The transverse-field Ising model on a 16-site fragment of the body-centred cubic lattice, at Γ = 4

With Pauli matrices on 16 sites, H = C − Γ Σ Xᵢ and C = Σ J ZᵢZⱼ over 28 bonds:
J = 2 on 3–9, 6–8, 8–14, 9–11
J = 1 on 1–3, 2–6, 3–7, 3–8, 6–9, 6–10, 7–11, 8–11, 9–14, 10–14, 11–15, 14–16
J = −1 on 1–4, 2–5, 4–7, 4–9, 5–8, 5–10, 7–12, 8–13, 9–12, 10–13, 12–15, 13–16
Bound the lowest energy E₀.

Bounds are rounded outwards (lower ones down, upper ones up), and the values g(b) are rounded down before they are summed. Errors come from the printed bounds.

C is least, −32, in 2 configurations, such as {3,6,11,14} down. So −32 − 16×4 = −96 ≤ E₀ ≤ −64, the energy with every X = 1. Give each site half of its bonds' energy, of size at most ½Σ|J|. Xᵢ anticommutes with that, so E₀ ≥ −4×√(4² + 1²) − 4×√(4² + 1.5²) − 2×√(4² + 2²) − 4×√(4² + 2.5²) − 2×√(4² + 4²) ≥ −72.707.

No off-diagonal element is positive, so E₀ ≥ min Hψ/ψ over configurations, for any ψ > 0 (Barta). Take ψ = r^(C/2) with r = 0.8894. If flipping site i raises C by 2bᵢ, then Hψ/ψ = Σ g(bᵢ) with g(b) = −b/2 − 4×0.8894ᵇ, which is at least −5.567 at b = 8, −4.98 at 6, −4.727 at 5, −4.503 at 4, −4.315 at 3, −4.165 at 2, −4.058 at 1, −4 at 0, −3.998 at −1, −4.057 at −2, −4.186 at −3, −4.393 at −4, −4.688 at −5, −5.082 at −6, −6.217 at −8. The worst configuration at 8 of the 31 values of C:
C | configurations | down spins of the worst | Hψ/ψ
−32 | 2 | {3,6,11,14} | 2g(8) + 4g(5) + 2g(4) + 4g(3) + 4g(2) ≥ −72.968
−28 | 8 | {1,3,6,11,14} | 2g(8) + 3g(5) + 2g(4) + 4g(3) + 3g(2) + g(1) + g(−2) ≥ −72.191
−26 | 16 | {3,4,6,11,14} | g(8) + g(6) + 4g(5) + g(4) + 3g(3) + 4g(2) + g(0) + g(−3) ≥ −71.749
−10 | 1904 | {3,5,6,11,13} | g(6) + 3g(5) + g(4) + 2g(3) + 2g(2) + 2g(0) + 2g(−2) + 2g(−3) + g(−5) ≥ −69.798
0 | 10,484 | {1,4,5,7,9,12,13,15} | g(8) + g(4) + 4g(3) + 2g(2) + 2g(−2) + 4g(−3) + g(−4) + g(−8) ≥ −71.128
10 | 1904 | {1,4,5,7,12,15} | g(4) + g(3) + 2g(2) + 2g(1) + g(0) + 2g(−1) + 2g(−2) + g(−3) + 2g(−5) + g(−6) + g(−8) ≥ −70.235
28 | 8 | {1,4,5,12,13} | g(2) + g(−1) + 3g(−2) + 4g(−3) + 2g(−4) + 3g(−5) + 2g(−8) ≥ −72.362
32 | 2 | {4,5,12,13} | 4g(−2) + 4g(−3) + 2g(−4) + 4g(−5) + 2g(−8) ≥ −72.944
The other 23 values of C give at least −71.78, so Barta's bound is E₀ ≥ −72.968.

The eigenvector certifies −67.00014 ≤ E₀ ≤ −67.00013. It has mean X ≈ 0.93, and weight ≈ 0.0040 on the 2 minima of C. Optimized Barta and Rayleigh bounds, with sizes counted after symmetry, and errors from that upper end relative to the 3.00013 that it gains below −64:
  log ψ ∝ C (1 parameter): −72.951 (198%) and −66.834 (5.5%)
  a weight per bond (7 parameters, 0.1 s): −72.275 (176%) and −66.846 (5.1%)
  + ZᵢZⱼ at distance 2 (19 parameters, 0.5 s): −68.358 (45%) and −66.985 (0.50%)
  + all ZᵢZⱼ (31 parameters, 0.3 s): −67.617 (21%) and −66.9949 (0.17%)
  + any function of each bᵢ (43 parameters, 1 s): −67.263 (8.8%) and −66.9986 (0.051%)
Minimizing ⟨H⟩ subject only to ⟨O†O⟩ ≥ 0 needs no enumeration. It gives −67.263 (8.8%; 98 moments) with O spanned by 1 and single Paulis, −67.263 (8.8%; 226 moments) with bond ZZ too and −67.017 (0.56%; 1514 moments, 2 s) with all bond strings.

The two simple lower bounds at other fields, each retuned:
Γ | anticommutation ≥ | r | Barta ≥ | E₀ ≤
0.25 | −32.31 | 0.6 | −32.73 | −32.15
1 | −36.36 | 0.7294 | −37.24 | −34.42
3 | −58.90 | 0.8607 | −59.31 | −52.75
10 | −163.82 | 0.9518 | −163.86 | −161.02